Ising model on the trellis lattice, with J₁, J₂, J₂′, J₅, J₆ and h

The infinite trellis lattice has sites (0,0), (0,1), repeated with periods (2,0) and (1,2), with metric R² = x² + 3y². Each site has a spin σ = ±1, and H = Σ J σᵢσⱼ − Σ h σᵢ, counting each pair once, with couplings labelled by symmetry class.

class | R² | example | pairs per site
1 | 3 | (0,0) to (0,1) | 1/2
2 | 4 | (1,−1) to (0,0) | 1
2′ | 4 | (0,0) to (2,0) | 1
5 | 13 | (0,0) to (1,2) | 2
6 | 16 | (0,0) to (4,0) | 1

Bound the ground-state energy per site, E₀, for (J₁, J₂, J₂′, J₅, J₆, h) = (−6, −2, 1, 7, 4, 9), (4, −1, 1, 1, 1, 7), (−10, 7, −1, −4, 3, 5), (3, 2, 1, 1, 1, 13), (6, −4, 5, 6, −1, 30) and (10, 6, −1, 8, 8, 31).

With spatial averages M = ⟨σ⟩ and C = ⟨σᵢσⱼ⟩, the energy per site is E = (1/2)J₁C₁ + J₂C₂ + J₂′C₂′ + 2J₅C₅ + J₆C₆ − hM. An inequality that holds in every state of a small cluster can be averaged over all the cluster's symmetry images. That makes it a linear constraint on these moments in any configuration, periodic or not. Below, a, b, c, … are the values on a cluster's sites, in order, and brackets give the classes of their pairs. Each step adds a constraint that the last optimum violates, and minimizes E again. The steps were picked from a wider search, with the final certificate known.

For (−6, −2, 1, 7, 4, 9), E = −9M − 3C₁ − 2C₂ + C₂′ + 14C₅ + 4C₆. Term by term, E ≥ −33 at the moments (M, C₁, C₂, C₂′, C₅, C₆) = (1, 1, 1, −1, −1, −1).
On the pair a (0,0), b (1,2) [in class 5], L₁ = ⟨(1−a)(1−b)⟩ = 1 − 2M + C₅ ≥ 0. It was −2 at the last optimum; now linear programming gives E ≥ −24 at (0, 1, 1, −1, −1, −1).
On the triangle a (0,0), b (0,1), c (1,2) [ab in class 1; bc in 2; ac in 5], ⟨(a−b+c)²⟩ = 3 − 2C₁ − 2C₂ + 2C₅ ≥ 1, as the sum is odd, so L₂ = 1 − C₁ − C₂ + C₅ ≥ 0. It was −2; now E ≥ −20 at (0, 1, −1, −1, −1, −1).
On (1,−2), (0,0), (2,0) [bc in 2′; ab, ac in 5], (a+b+c)² ≥ 1 gives L₃ = 1 + C₂′ + 2C₅ ≥ 0. It was −2; now E ≥ −18 at (0, 1, −1, 1, −1, −1).
On (−2,0), (0,0), (2,0) [ab, bc in 2′; ac in 6], (a−b+c)² ≥ 1 gives L₄ = 1 − 2C₂′ + C₆ ≥ 0. It was −2; now E ≥ −61/4 at (1/4, 1, −1/2, 0, −1/2, −1).
On (0,0), (4,0) [in class 6], L₅ = ⟨(1−a)(1−b)⟩ = 1 − 2M + C₆ ≥ 0. It was −1/2; now E ≥ −71/5 at (1/5, 1, −3/5, 1/5, −3/5, −3/5).
The certificate is E + 71/5 = (12/5)L₁ + 2L₂ + (24/5)L₃ + (19/10)L₄ + (21/10)L₅ + (1 − C₁), in which no term is negative. From above, a search of periodic cells suggests σ = −1 only where x ≡ 0, 2 mod 5 (10-site cell). Per cell 0 of 5, 8 of 10, 4 of 10, 16 of 20 and 8 of 10 pairs are antiparallel, which matches the optimum, so E₀ = −71/5.
Relative to the ordering energy (a uniformly random configuration’s energy minus this one’s), 71/5, the gap went 132%, 69%, 41%, 27%, 7.4%, 0, and dropping one constraint reopens it to 34% (L₁), 23% (L₂), 41% (L₃), 27% (L₄) or 7.4% (L₅). For general couplings the multipliers are (J₂ − 2J₂′ + 2J₅ − 4J₆ + 2h)/5 on L₁, −J₂ on L₂, (2J₂ + J₂′ + 4J₅ + 2J₆ − h)/5 on L₃, (2J₂ − 4J₂′ + 4J₅ + 2J₆ − h)/10 on L₄, (4J₂′ + 8J₆ + h − 2J₂ − 4J₅)/10 on L₅ and (2J₂ − J₁)/2 on (1 − C₁). Varying h alone, the proof holds for 3 ≤ h ≤ 28. Below 3 the structure is beaten by σ = −1 only where 2x − 3y ≡ 0, 1, 4, 13 mod 16 (8-site cell), with moments (0, 1, −1/2, 0, −1/2, −1). Above 28 it is beaten by σ = −1 only where x ≡ 0 mod 3 (6-site cell), with moments (1/3, 1, −1/3, −1/3, −1/3, −1/3).

For (4, −1, 1, 1, 1, 7), E = −7M + 2C₁ − C₂ + C₂′ + 2C₅ + C₆. With L₁ to L₅, E ≥ −8 at (1, −1, 1, −1, 1, 1).
On (0,0), (0,1) [in class 1], L₆ = ⟨(1−a)(1−b)⟩ = 1 − 2M + C₁ ≥ 0. It was −2; now E ≥ −11/2 at (1/2, 0, 1, −1, 0, 0).
On (1,−1), (0,0), (2,0) [ab, ac in 2; bc in 2′], (b+c−a)² ≥ 1 gives L₇ = 1 − 2C₂ + C₂′ ≥ 0. It was −2; now E ≥ −24/5 at (1/5, −3/5, 3/5, 1/5, −3/5, −3/5).
The certificate is E + 24/5 = (3/5)L₁ + (7/10)L₃ + (1/10)L₄ + (9/10)L₅ + 2L₆ + (1/2)L₇. Take σ = −1 only where 2x + 5y ≡ 0, 1, 4, 7 mod 10 (10-site cell). Per cell 4 of 5, 2 of 10, 4 of 10, 16 of 20 and 8 of 10 pairs are antiparallel, which matches the optimum, so E₀ = −24/5.
Relative to the ordering energy, 24/5, the gap went 67%, 15%, 0, and dropping one constraint reopens it to 4.2% (L₁), 25% (L₃), 4.2% (L₄), 15% (L₅), 46% (L₆) or 15% (L₇). For general couplings the multipliers are (2J₅ + 2h − 2J₁ − J₂ − 2J₂′ − 4J₆)/5 on L₁, (2J₁ + J₂ + 2J₂′ + 8J₅ + 4J₆ − 2h)/10 on L₃, (J₁ − 2J₂ − 4J₂′ + 4J₅ + 2J₆ − h)/10 on L₄, (2J₂ + 4J₂′ + 8J₆ + h − J₁ − 4J₅)/10 on L₅, J₁/2 on L₆ and −J₂/2 on L₇. Varying h alone, the proof holds for 11/2 ≤ h ≤ 8. Below 11/2 the structure is beaten by σ = −1 only where 2x − 3y ≡ 0, 1, 5, 12 mod 16 (8-site cell), with moments (0, −1, 1/2, 0, −1/2, −1). Above 8 it is beaten by σ = −1 only where 2x + 3y ≡ 0, 5 mod 6 (6-site cell), with moments (1/3, −1/3, 1/3, −1/3, −1/3, −1/3).

For (−10, 7, −1, −4, 3, 5), E = −5M − 5C₁ + 7C₂ − C₂′ − 8C₅ + 3C₆. With L₁ to L₇, E ≥ −23 at (1, 1, −1, 1, 1, 1).
On the sites of L₂, (b+c−a)² ≥ 1 gives L₈ = 1 − C₁ + C₂ − C₅ ≥ 0. It was −2; now E ≥ −13 at (0, −1, −1, 0, 1, −1).
On the sites of L₃, (b+c−a)² ≥ 1 gives L₉ = 1 + C₂′ − 2C₅ ≥ 0. It was −1; now E ≥ −59/5 at (1/5, −3/5, −1, 1/5, 3/5, −3/5).
On (1,−1), (0,0) [in class 2], L₁₀ = ⟨(1−a)(1−b)⟩ = 1 − 2M + C₂ ≥ 0. It was −2/5; now E ≥ −23/2 at (0, −1/2, −1, 0, 1/2, −1).
On the sites of L₇, (a+b+c)² ≥ 1 gives L₁₁ = 1 + 2C₂ + C₂′ ≥ 0. It was −1; now E ≥ −11 at (1/5, −1/5, −3/5, 1/5, 3/5, −3/5).
On a (0,0), b (0,1), c (−1,2), d (1,2) [ab in 1; bc, bd in 2; cd in 2′; ac, ad in 5], ⟨(b+c+d−a−1)²⟩ = 5 − 4M − 2C₁ + 4C₂ + 2C₂′ − 4C₅ ≥ 1, so L₁₂ = 2 − 2M − C₁ + 2C₂ + C₂′ − 2C₅ ≥ 0. It was −2/5; now E ≥ −21/2 at (0, 0, −1/2, 0, 1/2, −1).
The certificate is E + 21/2 = (7/4)L₄ + (5/4)L₅ + (15/4)L₈ + (7/8)L₉ + (3/8)L₁₁ + (5/4)L₁₂. Take σ = −1 only where 2x − y ≡ 0, 4, 11, 15 mod 16 (8-site cell). Per cell 2 of 4, 6 of 8, 4 of 8, 4 of 16 and 8 of 8 pairs are antiparallel, which matches the optimum, so E₀ = −21/2.
Relative to the ordering energy, 21/2, the gap went 119%, 24%, 12%, 9.5%, 4.8%, 0, and dropping one constraint reopens it to 33% (L₄), 4.8% (L₅), 24% (L₈), 4.8% (L₉) or 4.8% (L₁₂). Dropping just L₁₁ costs nothing. The simpler choice of σ = +1 everywhere has moments (1, 1, 1, 1, 1, 1), so the certificate's nonzero term is L₁₁ = 4, and it lies (3/8)·4 = 3/2 above the lower bound.

For (3, 2, 1, 1, 1, 13), E = −13M + (3/2)C₁ + 2C₂ + C₂′ + 2C₅ + C₆. With L₁ to L₁₂, E ≥ −15/2 at (1/2, 0, 0, −1, 0, 0).
On (0,0), (2,0) [in class 2′], L₁₃ = ⟨(1−a)(1−b)⟩ = 1 − 2M + C₂′ ≥ 0. It was −1; now E ≥ −41/6 at (1/3, −1/3, −1/3, −1/3, −1/3, −1/3).
On the sites of L₁₂, ⟨(a+b+c+d−1)²⟩ = 5 − 8M + 2C₁ + 4C₂ + 2C₂′ + 4C₅ ≥ 1, so L₁₄ = 2 − 4M + C₁ + 2C₂ + C₂′ + 2C₅ ≥ 0. It was −4/3; now E ≥ −13/2 at (1/2, 0, 0, 0, 0, 0).
The certificate is E + 13/2 = (3/2)L₁ + L₅ + (5/4)L₆ + (3/2)L₁₀ + (3/4)L₁₃ + (1/4)L₁₄. Take σ = −1 only where 2x − 3y ≡ 0, 9 mod 16 (8-site cell). Per cell 2 of 4, 4 of 8, 4 of 8, 8 of 16 and 4 of 8 pairs are antiparallel, which matches the optimum, so E₀ = −13/2.
Relative to the ordering energy, 13/2, the gap went 15%, 5.1%, 0, and dropping one constraint reopens it to 15% (L₁), 15% (L₅), 31% (L₆), 9.2% (L₁₀), 9.2% (L₁₃) or 5.1% (L₁₄). As M = 1/2 − (1/4)L₁ − (1/8)L₆ − (1/4)L₁₀ − (1/8)L₁₃ + (1/8)L₁₄, any configuration within ε of E₀ has 1/2 − (1/6)ε ≤ M ≤ 1/2 + (1/2)ε.

For (6, −4, 5, 6, −1, 30), E = −30M + 3C₁ − 4C₂ + 5C₂′ + 12C₅ − C₆. With L₁ to L₁₄, E ≥ −19 at (1/3, −1/3, 1/3, −1/3, −1/3, 1).
On a (0,0), b (2,0), c (−1,2), d (1,2), e (3,2) [ab, cd, de in 2′; ac, ad, bd, be in 5; ce in 6; ae, bc in a further class 8, with R² = 21], ⟨(2a+b+2c+d−e−2)²⟩ = 15 − 20M + 6C₂′ + 12C₅ − 4C₆ ≥ 1, so L₁₅ = 7 − 10M + 3C₂′ + 6C₅ − 2C₆ ≥ 0. It was −4/3; now E ≥ −55/3 at (1/3, −1/3, 1/3, −1/3, −1/3, 1/3).
On a (−2,0), b (0,0), c (2,0), d (−1,2), e (1,2), add these lines, whose means follow the arrows:
  −(a + c) − 2(b + d + e) → −8M
  2de + ab + bc → 4C₂′
  2(ad + bd + be + ce) → 8C₅
  −2ac → −2C₆
Over 2⁵ states the least sum is −6, so L₁₆ = 3 − 4M + 2C₂′ + 4C₅ − C₆ ≥ 0. It was −2/3; now E ≥ −18 at (1/2, 0, 1/2, 0, 0, 1).
The certificate is E + 18 = 9L₁ + 3L₆ + 2L₇ + (3/2)L₁₃ + (3/4)L₁₆ + (1/4)(1 − C₆). Take σ = −1 only at (1,−1), (0,0), with periods (4,0), (2,4) (8-site cell). Per cell 2 of 4, 2 of 8, 4 of 8, 8 of 16 and 0 of 8 pairs are antiparallel, which matches the optimum, so E₀ = −18.
Relative to the ordering energy, 18, the gap went 5.6%, 1.9%, 0, and dropping one constraint reopens it to 19% (L₁), 17% (L₆), 13% (L₇), 5.6% (L₁₃) or 1.9% (L₁₆). The simpler choice of σ = −1 only where 2x + 3y ≡ 0, 5 mod 6 (6-site cell) has moments (1/3, −1/3, 1/3, −1/3, −1/3, −1/3), so the certificate's nonzero term is 1 − C₆ = 4/3, and it lies (1/4)·(4/3) = 1/3 above the lower bound.

For (10, 6, −1, 8, 8, 31), E = −31M + 5C₁ + 6C₂ − C₂′ + 16C₅ + 8C₆. With L₁ to L₁₆, E ≥ −113/5 at (1/5, −3/5, 1/5, 1/5, −3/5, −3/5).
On (0,0), (2,0), (1,3) [ab in 2′; ac, bc in a further class 10, with R² = 28], (a+b−c)² ≥ 1 gives 1 + C₂′ − 2C₁₀ ≥ 0. On the parallelogram a (0,0), b (0,1), c (1,2), d (1,3) [ab, cd in 1; bc in 2; ac, bd in 5; ad in 10], ⟨(a+b+c+d−1)²⟩ = 5 − 8M + 4C₁ + 2C₂ + 4C₅ + 2C₁₀ ≥ 1, so 2 − 4M + 2C₁ + C₂ + 2C₅ + C₁₀ ≥ 0. Adding these two with weights 1 and 2 cancels C₁₀ and leaves L₁₇ = 5 − 8M + 4C₁ + 2C₂ + C₂′ + 4C₅ ≥ 0. It was −4/5; now E ≥ −331/15 at (1/5, −1/3, 1/15, 1/5, −3/5, −3/5).
On a (1,−2), b (1,−1), c (0,0), d (2,0), e (0,1), f (2,1), g (1,2), k (1,3), add:
  −(a + b + c + d + e + f + g + k) → −8M
  ab + ce + df + gk → 4C₁
  bc + bd + eg + fg → 4C₂
  cd + ef → 2C₂′
  ac + ad + be + bf + cg + dg + ek + fk → 8C₅
Over 2⁸ states the least sum is −6, so L₁₈ = 3 − 4M + 2C₁ + 2C₂ + C₂′ + 4C₅ ≥ 0. It was −8/15; now E ≥ −21 at (1/5, 1/5, −1/5, 1/5, −3/5, −3/5).
The certificate is E + 21 = 4L₁ + L₃ + (5/2)L₄ + (11/2)L₅ + L₁₄ + 2L₁₈. Take σ = −1 only where 2x + 5y ≡ 0, 3, 4, 9 mod 10 (10-site cell). Per cell 2 of 5, 6 of 10, 4 of 10, 16 of 20 and 8 of 10 pairs are antiparallel, which matches the optimum, so E₀ = −21.
Relative to the ordering energy, 21, the gap went 7.6%, 5.1%, 0, and dropping one constraint reopens it to 7.1% (L₁), 2.1% (L₃), 24% (L₄), 16% (L₅), 1.9% (L₁₄) or 5.1% (L₁₈). For general couplings the multipliers are (2J₅ + 2h − J₁ − 3J₂ − 2J₂′ − 4J₆)/5 on L₁, (3J₂ + 2J₂′ + 8J₅ + 4J₆ − 4J₁ − 2h)/10 on L₃, (4J₂ + 4J₅ + 2J₆ − 2J₁ − 4J₂′ − h)/10 on L₄, (2J₁ − 4J₂ + 4J₂′ − 4J₅ + 8J₆ + h)/10 on L₅, (2J₂ − J₁)/2 on L₁₄ and (J₁ − J₂)/2 on L₁₈. Varying J₅ alone, the proof holds for 27/4 ≤ J₅ ≤ 87/4. Above 87/4 the structure is beaten by σ = −1 only where x ≡ 0 mod 2 (4-site cell), with moments (0, 1, −1, 1, −1, 1).

The searches whose results were kept took 0.9 s.